Pair binding on a seven-site cluster with 12 bonds in the repulsive Hubbard model, over a range of U

The seven sites have one orbital each, and the 12 bonds are 1–2–…–7, 1–7, 2–4, 2–6, 3–6, 3–7 and 4–7. The Hamiltonian is H = −t Σ hᵢⱼ + U Σ nᵢ↑nᵢ↓, where hᵢⱼ = Σσ (c†ᵢσ cⱼσ + h.c.) hops along a bond. Here t = 1, so energies are in units of t.

E(N) is the lowest energy of this finite model with N electrons, and Δ = E(6) + E(4) − 2E(5) is negative when a pair binds. What is its sign throughout 3 ≤ U ≤ 12?

Lower bounds are rounded down, intervals where Δ's sign is proved are rounded inwards, and those that contain a change of sign outwards. Percentages come from the printed intervals.

The one-electron levels are −3.646, −0.732, 0 (three times), 1.646 and 2.732, so five free electrons leave an open shell, with one in the three orbitals at 0. Values on a grid prove nothing in between, but each E is a minimum of functions linear in U, and so is concave. It therefore lies above the chord through any two lower bounds, between their points, and below the straight line ⟨H(U)⟩ of any one trial state, whose slope is that state's number of doubly occupied sites. The lower bounds below come from verified Cholesky factorizations (the numbers of multiplets are 441 for N = 4, 735 for N = 5 and 1225 for N = 6; 2.1 s in all), and the lines from the lowest state at each point, rounded upwards.

U | E(4) ≥ | line above E(4) | E(5) ≥ | line above E(5) | E(6) ≥ | line above E(6)
3 | −7.5351 | −8.2762 + 0.2471U | −7.0003 | −8.1218 + 0.3739U | −6.4834 | −7.9654 + 0.4941U
3.5 | −7.4193 | −8.1784 + 0.217U | −6.8247 | −7.9786 + 0.3298U | −6.2508 | −7.7848 + 0.4384U
4 | −7.3173 | −8.0851 + 0.192U | −6.6694 | −7.8394 + 0.2926U | −6.0436 | −7.6102 + 0.3917U
4.5 | −7.2267 | −7.9966 + 0.1712U | −6.5312 | −7.7054 + 0.261U | −5.8579 | −7.4426 + 0.3522U
5 | −7.1457 | −7.913 + 0.1535U | −6.4077 | −7.5772 + 0.234U | −5.6905 | −7.2822 + 0.3184U
6 | −7.0069 | −7.7598 + 0.1256U | −6.1966 | −7.3381 + 0.1903U | −5.4007 | −6.982 + 0.2636U
6.5 | −6.9470 | −7.6897 + 0.1143U | −6.1060 | −7.2273 + 0.1726U | −5.2747 | −6.8413 + 0.2411U
7 | −6.8923 | −7.6237 + 0.1045U | −6.0237 | −7.1219 + 0.1569U | −5.1593 | −6.7064 + 0.2211U
8 | −6.7963 | −7.5026 + 0.0883U | −5.8804 | −6.9272 + 0.1309U | −4.9608 | −6.3995 + 0.1799U
9 | −6.7146 | −7.3945 + 0.0756U | −5.7602 | −6.7529 + 0.1104U | −4.7940 | −6.1856 + 0.1547U
10 | −6.6443 | −7.2977 + 0.0654U | −5.6583 | −6.5976 + 0.094U | −4.6500 | −5.99 + 0.1341U
12 | −6.5297 | −7.1324 + 0.0503U | −5.4960 | −6.3368 + 0.0701U | −4.4151 | −5.6477 + 0.1028U

The lines above E(5) from U = 10 and 12 meet at U ≈ 10.912, at a height of −5.5719. The rival chord, under the mean of E(4) and E(6), is at −5.5675 there and clears both ends too, so Δ > 0 on that whole interval. Between U = 5 and 6, the chord under E(5) minus the line −7.5976 + 0.23595U above the mean of E(4) and E(6) goes from 0.01015 to −0.0147, which gives Δ < 0 from 5 up to 5.40. Between U = 9 and 8, the chord under the mean of E(4) and E(6) minus the line −6.7529 + 0.1104U above E(5) goes from 0.0050 to −0.00885, which gives Δ > 0 from 9 down to 8.64. The points were chosen one at a time, each near the middle of a stretch that was still open, skipping any where Δ is numerically near 0 at both ends. Using every interval's chords and the lines from its two ends, they decide this much:

point added | proved | share of the range left open
3 and 12 | Δ < 0 on (3, 3.04); Δ > 0 on (11.77, 12) | 97%
8 | Δ < 0 on (3, 3.05); Δ > 0 on (7.99, 8.04) and (11.27, 12) | 91%
6 | Δ < 0 on (3, 3.08) and (5.91, 6.18); Δ > 0 on (7.96, 8.04) and (11.27, 12) | 87%
10 | Δ < 0 on (3, 3.08) and (5.91, 6.18); Δ > 0 on (7.96, 8.09) and (9.52, 12) | 67%
4 | Δ < 0 on (3, 3.21), (3.73, 4.19) and (5.84, 6.18); Δ > 0 on (7.96, 8.09) and (9.52, 12) | 60%
7 | Δ < 0 on (3, 3.21), (3.73, 4.19), (5.84, 6.3) and (6.83, 7.08); Δ > 0 on (7.92, 8.09) and (9.52, 12) | 55%
5 | Δ < 0 on (3, 3.21), (3.73, 4.35), (4.61, 5.4), (5.6, 6.3) and (6.83, 7.08); Δ > 0 on (7.92, 8.09) and (9.52, 12) | 42%
9 | Δ < 0 on (3, 3.21), (3.73, 4.35), (4.61, 5.4), (5.6, 6.3) and (6.83, 7.08); Δ > 0 on (7.92, 8.21) and (8.64, 12) | 31%
6.5 | Δ < 0 on (3, 3.21), (3.73, 4.35), (4.61, 5.4) and (5.6, 7.08); Δ > 0 on (7.92, 8.21) and (8.64, 12) | 25%
3.5 | Δ < 0 on (3, 4.35), (4.61, 5.4) and (5.6, 7.08); Δ > 0 on (7.92, 8.21) and (8.64, 12) | 19%
4.5 | Δ < 0 on (3, 5.4) and (5.6, 7.08); Δ > 0 on (7.92, 8.21) and (8.64, 12) | 16%

Δ changes sign somewhere in 7.08 ≤ U ≤ 7.92. Repulsion alone thus binds a pair here: at U = 4, two copies of the cluster gain at least 0.0217 (in units of t) by holding 4 and 6 electrons instead of 5 each.